Consistent marginals for a spin-(1, ½, 1) Heisenberg strip with three sites, one square and one pendant spin per cell

Each cell n ∈ ℤ has spins aₙ, bₙ and cₙ of lengths 1, ½ and 1 (ħ = 1), and

H = Σₙ [2 (aₙ·bₙ + aₙ·bₙ₊₁ + bₙ·aₙ₊₁) + bₙ·cₙ].

Bound the ground-state energy per cell, e, by requiring a cluster's density matrix to look translation invariant.

Gaps and percentages come from the printed, rounded numbers, unless stated otherwise.

On the consecutive sites a₁, b₁, c₁, a₂, b₂, c₂, a₃ (written a₁…a₃), sharing each term equally among its copies gives

K = a₁·b₁ + a₂·b₂ + 2 a₁·b₂ + b₁·a₂ + b₂·a₃ + (1/2) (b₁·c₁ + b₂·c₂),

whose translates add up to H. The lowest sectors of K begin at −4.276 for total spin 2 (55 multiplets), −4.449 for 3 (39) and −4.616 for 4 (19). So e ≥ −4.616 (bounds are verified and rounded outwards). Averaged over translations, the true state has the same reduced density matrix (marginal) on a₁…a₂ and a₂…a₃, and minimizing ⟨K⟩ under that condition raises the bound to −4.418. To see what matters, each row below requires one more operator to have the same mean on all its copies in the cluster. Each was picked for its gain and simplicity, from up to 13 tried at that step.

operator | copies' means in the previous optimal density matrix | e ≥ | part of the full gain so far | lost if only this row is dropped (from unrounded values)
{bₙ·aₙ, aₙ·aₙ₊₁} (anticommutator) | −1.40, −1.08 | −4.520 | 48% | 18%
bₙ·cₙ | −0.72, −0.44 | −4.472 | 73% | 49%
{aₙ·aₙ₊₁, aₙ₊₁·bₙ} (anticommutator) | −1.35, −1.19 | −4.445 | 86% | 22%
aₙ·aₙ₊₁ | 0.88, 0.97 | −4.430 | 94% | 9%
cₙ·aₙ₊₁ | 0.953, 0.989 | −4.421 | 98% | 5%

The multipliers of these conditions add terms that cancel between translates. Rounded, they give the certificate

K′ = a₁·b₁ + a₂·b₂ + 2 a₁·b₂ + b₁·a₂ + b₂·a₃ + b₂·c₂ − 0.5 {b₁·a₁, a₁·a₂} + 0.5 {b₂·a₂, a₂·a₃} − 0.5 {a₁·a₂, a₂·b₁} + 0.5 {a₂·a₃, a₃·b₂} − 0.5 a₁·a₂ + 0.5 a₂·a₃ − 0.25 c₁·a₂ + 0.25 c₂·a₃.

The lowest sectors of K′ begin at −4.395 for total spin 2, −4.342 for 3, −4.4271 for 4 and −4.4270 for 5. So e ≥ −4.428. The last row's −4.421 uses the multipliers before rounding, and the full −4.418 uses all the conditions, in separate certificates.

Matrix-product states of bond dimension χ give e ≤ −4.068 (χ = 2), −4.320 (χ = 4) and −4.325 (χ = 8 to 32). The best product state found has −3.500, so the correlation energy is about 0.825. The table's three lower bounds impose no condition, equal means for the terms of H, and equal marginals. The gap from the third to −4.325 is given relative to the correlation energy.

best cluster tried of each length | states | no condition | terms of H | marginals | gap | time
a₁…b₂ | 108 | −5.074 | −5.074 | −5.074 | 91% | 0.2 s
a₁…c₂ | 324 | −5.007 | −5.007 | −5.007 | 83% | 0.2 s
a₁…a₃ | 972 | −4.616 | −4.430 | −4.418 | 11% | 0.4 s
a₁…b₃ | 1944 | −4.647 | −4.428 | −4.407 | 9.9% | 0.8 s
c₁…b₄ | 5832 | −4.647 | −4.428 | −4.399 | 9.0% | 6 s

Hence −4.399 ≤ e ≤ −4.325. The lower bound comes from the marginals on c₁…b₄, by a separate certificate that is not printed. On c₁…b₄, operators outside H close 28% of the gap left at −4.428.

uncertified mean | optimum on 7 spins | on 9 | trial state
aₙ·bₙ | −0.647 | −0.652 | −0.647
aₙ·bₙ₊₁ | −0.653 | −0.652 | −0.628
bₙ·aₙ₊₁ | −0.661 | −0.652 | −0.628
bₙ·cₙ | −0.497 | −0.488 | −0.521
{bₙ·aₙ, aₙ·aₙ₊₁} | −1.307 | −1.303 | −1.242
{aₙ·aₙ₊₁, aₙ₊₁·bₙ} | −1.307 | −1.303 | −1.243
aₙ·aₙ₊₁ | 1.000 | 1.000 | 0.952
cₙ·aₙ₊₁ | 0.954 | 0.911 | 0.929

With coefficient g on O = bₙ·cₙ, equal marginals within a₁…b₃ and freshly optimized trial states with χ ≤ 16 give:

g | e ≥ | e ≤ | product state | gap | ⟨O⟩ at the optimum | in the trial state
0.25 | −4.084 | −3.979 | −3.125 | 12% | −0.361 | −0.396
0.5 | −4.180 | −4.084 | −3.250 | 12% | −0.408 | −0.441
1 | −4.407 | −4.325 | −3.500 | 9.9% | −0.496 | −0.521
1.5 | −4.673 | −4.603 | −3.750 | 8.2% | −0.567 | −0.589
2 | −4.972 | −4.912 | −4.000 | 6.6% | −0.625 | −0.646